Ground-state phase diagram of the hard-core lattice gas on the maple-leaf lattice

The infinite maple-leaf lattice consists of the integer points (x, y) with x + 3y not divisible by 7, with metric R² = x² + xy + y². Each site has an occupation n = 0 or 1, and H = Σ V nᵢnⱼ − Σ μ nᵢ, counting each pair once, with couplings labelled by symmetry class. No two particles may form a pair of class 1 or 1′.

class | R² | example | pairs per site
1 | 1 | (1,0) to (2,0) | 1
1′ | 1 | (1,0) to (0,1) | 1
1″ | 1 | (0,1) to (1,1) | 1/2
2 | 3 | (−1,0) to (0,1) | 1
2″ | 3 | (1,0) to (0,2) | 1/2

Bound the ground-state energy per site, E₀, for all real V₁″, V₂, V₂″ and μ.

With spatial averages θ = ⟨n⟩ and P = ⟨nᵢnⱼ⟩, the energy per site is E = −μθ + (1/2)V₁″P₁″ + V₂P₂ + (1/2)V₂″P₂″. An inequality that holds in every state of a small cluster can be averaged over all the cluster's symmetry images. That makes it a linear constraint on these moments in any configuration, periodic or not. Below, a, b, c, … are the values on a cluster's sites, in order, and brackets give the classes of their pairs.

On the pair a (0,1), b (1,1) [in class 1″], L₁ = ⟨b(1−a)⟩ = θ − P₁″ ≥ 0.
On (−1,0), (0,1) [in class 2], L₂ = ⟨b(1−a)⟩ = θ − P₂ ≥ 0.
On (1,0), (0,2) [in class 2″], L₃ = ⟨b(1−a)⟩ = θ − P₂″ ≥ 0.
On the equilateral triangle a (1,0), b (2,0), c (1,1) [all pairs excluded], only one particle fits, so L₄ = 1 − 3θ ≥ 0.
On a (2,0), b (2,1), c (0,2), d (1,0) [da excluded; ab in class 1″; bc in 2; cd in 2″], one of a = b, b = c, c = d, d ≠ a must fail. Their failure rates obey (2θ − 2P₁″) + (2θ − 2P₂) + (2θ − 2P₂″) + (1 − 2θ) ≥ 1, or L₅ = 2θ − P₁″ − P₂ − P₂″ ≥ 0.
On the rhombus a (1,0), b (0,1), c (1,1), d (0,2) [ab, ac, bd, cd excluded; bc in 1″; ad in 2″], the integer N = a+b+c+d has ⟨N⟩ = 4θ and ⟨N²⟩ = 4θ + 2P₁″ + 2P₂″, so (N−1)(N−2) ≥ 0 gives L₆ = 1 − 4θ + P₁″ + P₂″ ≥ 0.
On a (1,−1), b (1,0), c (2,0), d (0,1), e (1,1) [ab, bc, bd, be, ce excluded; de in 1″; ad in 2; ac in 2″], L₇ = ⟨d(1−c)(1−e) + acd + (1−a)(1−b)(1−c)(1−d)⟩ = 1 − 3θ − P₁″ + P₂ + P₂″ ≥ 0.
On the sites of L₇, L₈ = ⟨ade + a(1−c)(1−e) + (1−a)(1−b)(1−d)(1−e)⟩ = 1 − 3θ + P₁″ + P₂ − P₂″ ≥ 0.
On a (1,0), b (0,1), c (2,1), d (0,2) [ab, bd excluded; cd in 2; ac in a further class 2′, with R² = 3; ad in 2″; bc in a further class 3′, with R² = 4], N = a+b−c+d has ⟨N⟩ = 2θ and ⟨N²⟩ = 4θ − 2P₂ + 2P₂″ − 2P₂′ − 2P₃′, so N(N−1) ≥ 0 gives θ − P₂ + P₂″ − P₂′ − P₃′ ≥ 0. On a (2,−1), b (1,0), c (2,0), d (0,1), e (1,1), f (2,1) [ac, bc, bd, be, ce, ef excluded; ab, cf, de in 1″; ae, bf, cd in 2′; ad, af, df in 3′], N = a+b+c+d+e+f has ⟨N⟩ = 6θ and ⟨N²⟩ = 6θ + 6P₁″ + 6P₂′ + 6P₃′, so (N−1)(N−2) ≥ 0 gives 1 − 6θ + 3P₁″ + 3P₂′ + 3P₃′ ≥ 0. Adding these two with weights 3 and 1 cancels P₂′ and P₃′ and leaves L₉ = 1 − 3θ + 3P₁″ − 3P₂ + 3P₂″ ≥ 0.
On a (0,−1), b (1,−1), c (−1,0), d (1,0), e (2,0), f (−1,1), g (0,1), k (1,1), l (0,2), add these lines, whose means follow the arrows:
  3k + 2g − (a + b + c + f) − 3(e + l) − 4d → −9θ
  −9gk → −9P₁″
  4bg + ad + af + bc + cg + df → 9P₂
  3(be + dl) → 6P₂″
  3fl − 3eg → 0, in class 2′
  3el − 3bk → 0, in a further class 3, with R² = 4
  ag + cd − 2bf → 0, in a further class 3″, with R² = 4
Over 65 allowed states the least sum is −4, so L₁₀ = 4 − 9θ − 9P₁″ + 9P₂ + 6P₂″ ≥ 0.
On a (1,0), b (2,0), c (0,1), d (1,1), e (2,1), f (0,2), g (2,2), k (0,3), l (1,3), add:
  3a + 2f − (k + l) − 2e − 3(b + c) − 4d → −9θ
  3(be + cd) → 6P₁″
  5ef + dk + el + fl + gk → 9P₂
  −9af → −9P₂″
  3bc − 3ae → 0, in class 2′
  2ck − 2bf → 0, in class 3
  ce − bg → 0, in class 3′
  dl − ek → 0, in class 3″
Over 65 allowed states the least sum is −4, so L₁₁ = 4 − 9θ + 6P₁″ + 9P₂ − 9P₂″ ≥ 0.

These, with the obvious P₁″ ≥ 0, P₂ ≥ 0 and P₂″ ≥ 0, enclose a polytope with 16 vertices. As E is linear, its least value at a vertex bounds E₀ from below.

vertex | k with Lₖ = 0 | θ | P₁″ | P₂ | P₂″ | E
I | 1, 3, 4, 5, 7, 8, 10, 11 | 1/3 | 1/3 | 0 | 1/3 | (V₁″ + V₂″ − 2μ)/6
II | 1, 2, 3, 5 | 0 | 0 | 0 | 0 | 0
III | 4, 6, 7, 8 | 1/3 | 1/6 | 0 | 1/6 | (V₁″ + V₂″ − 4μ)/12
IV | 6, 9 | 1/4 | 0 | 1/12 | 0 | (V₂ − 3μ)/12
V | 1, 2, 4, 5, 6, 7, 9 | 1/3 | 1/3 | 1/3 | 0 | (V₁″ + 2V₂ − 2μ)/6
VI | 2, 3, 4, 5, 6, 8, 9 | 1/3 | 0 | 1/3 | 1/3 | (2V₂ + V₂″ − 2μ)/6
VII | 1, 10 | 2/9 | 2/9 | 0 | 0 | (V₁″ − 2μ)/9
VIII | 3, 11 | 2/9 | 0 | 0 | 2/9 | (V₂″ − 2μ)/9
IX | 2, 9 | 1/6 | 0 | 1/6 | 0 | (V₂ − μ)/6
X | 6 | 1/4 | 0 | 0 | 0 | −μ/4
XI | 1, 7, 10 | 5/18 | 5/18 | 1/9 | 0 | (5V₁″ + 4V₂ − 10μ)/36
XII | 7, 10 | 5/18 | 1/6 | 0 | 0 | (3V₁″ − 10μ)/36
XIII | 3, 8, 11 | 5/18 | 0 | 1/9 | 5/18 | (4V₂ + 5V₂″ − 10μ)/36
XIV | 8, 11 | 5/18 | 0 | 0 | 1/6 | (3V₂″ − 10μ)/36
XV | 6, 7 | 2/7 | 1/7 | 0 | 0 | (V₁″ − 4μ)/14
XVI | 6, 8 | 2/7 | 0 | 0 | 1/7 | (V₂″ − 4μ)/14

Periodic structures realize these:
I: particles only where 2x − y ≡ 2, 5 mod 7 (6-site cell).
II: the empty lattice.
III: particles only where 2x − y ≡ 1, 5, 9, 13 mod 14 (12-site cell).
IV: particles only where 2x − y ≡ 1, 5, 10 mod 14 (12-site cell).
V: particles only where x − 4y ≡ 1, 3, 4, 6, 12, 16 mod 21 (18-site cell).
VI: particles only where x − y ≡ 0 mod 3 (18-site cell).
VII: particles only where 2x − y ≡ 1, 9, 12, 20 mod 21 (18-site cell).
VIII: particles only where 2x − y ≡ 1, 6, 12, 16 mod 21 (18-site cell).
IX: particles only where x − 4y ≡ 1, 4, 16 mod 21 (18-site cell).
X: particles only at (0,−1), (2,−1), (0,1), (2,1), (0,3), (0,5), with periods (6,−2), (2,4) (24-site cell).
XI: particles only where 3x − 5y ≡ 1, 2, 5, 6, 17, 23, 24, 25, 26, 32 mod 42 (36-site cell).
XII: particles only where 4x + 5y ≡ 1, 6, 8, 13, 16, 24, 26, 30, 32, 40 mod 42 (36-site cell).
XIII: particles only where 3x − 5y ≡ 1, 3, 5, 16, 18, 20, 22, 31, 32, 41 mod 42 (36-site cell).
XIV: particles only where 4x + 5y ≡ 1, 3, 9, 11, 17, 19, 25, 27, 34, 36 mod 42 (36-site cell).
XV: particles only where 3x − 5y ≡ 1, 2, 5, 6, 12, 18, 22, 24, 32, 34, 38, 44 mod 49 (42-site cell).
XVI: particles only at (2,−2), (4,−2), (−2,−1), (0,−1), (2,0), (−2,1), (0,1), (3,1), (−1,3), (2,3), (4,3), (0,4), with periods (7,0), (0,7) (42-site cell).

As all 16 are realized, the bound is always exact. A realized vertex is a ground state wherever no adjacent vertex (in brackets) is lower, for example:
XIV: 6V₁″ + 3V₂″ ≥ 2μ (I), V₂″ + 2μ ≥ 0 (VIII), 2V₂ + V₂″ ≥ 0 (XIII), 3V₂″ + 2μ ≤ 0 (XVI).
XV: V₁″ + 7V₂″ ≥ 4μ (III), 2V₁″ + 7V₂ ≥ μ (V), μ ≥ 2V₁″ (X), 3V₁″ + 2μ ≥ 0 (XII).
XVI: 7V₁″ + V₂″ ≥ 4μ (III), 7V₂ + 2V₂″ ≥ μ (VI), μ ≥ 2V₂″ (X), 3V₂″ + 2μ ≥ 0 (XIV).

The last table starts from the box in which each moment has its own range, and admits the Lₖ by cluster size. It counts the region's vertices and those that a structure realizes. The searches whose results were kept took 0.3 s, with candidate clusters and inequalities already listed.

inequalities | vertices | realized | relative volume
none | 16 | 1 | 546
up to 2 sites | 9 | 1 | 136
up to 3 sites | 9 | 4 | 1.68
up to 4 sites | 8 | 5 | 1.14
up to 5 sites | 11 | 8 | 1.04
up to 6 sites | 12 | 10 | 1.01
up to 9 sites | 16 | 16 | 1.00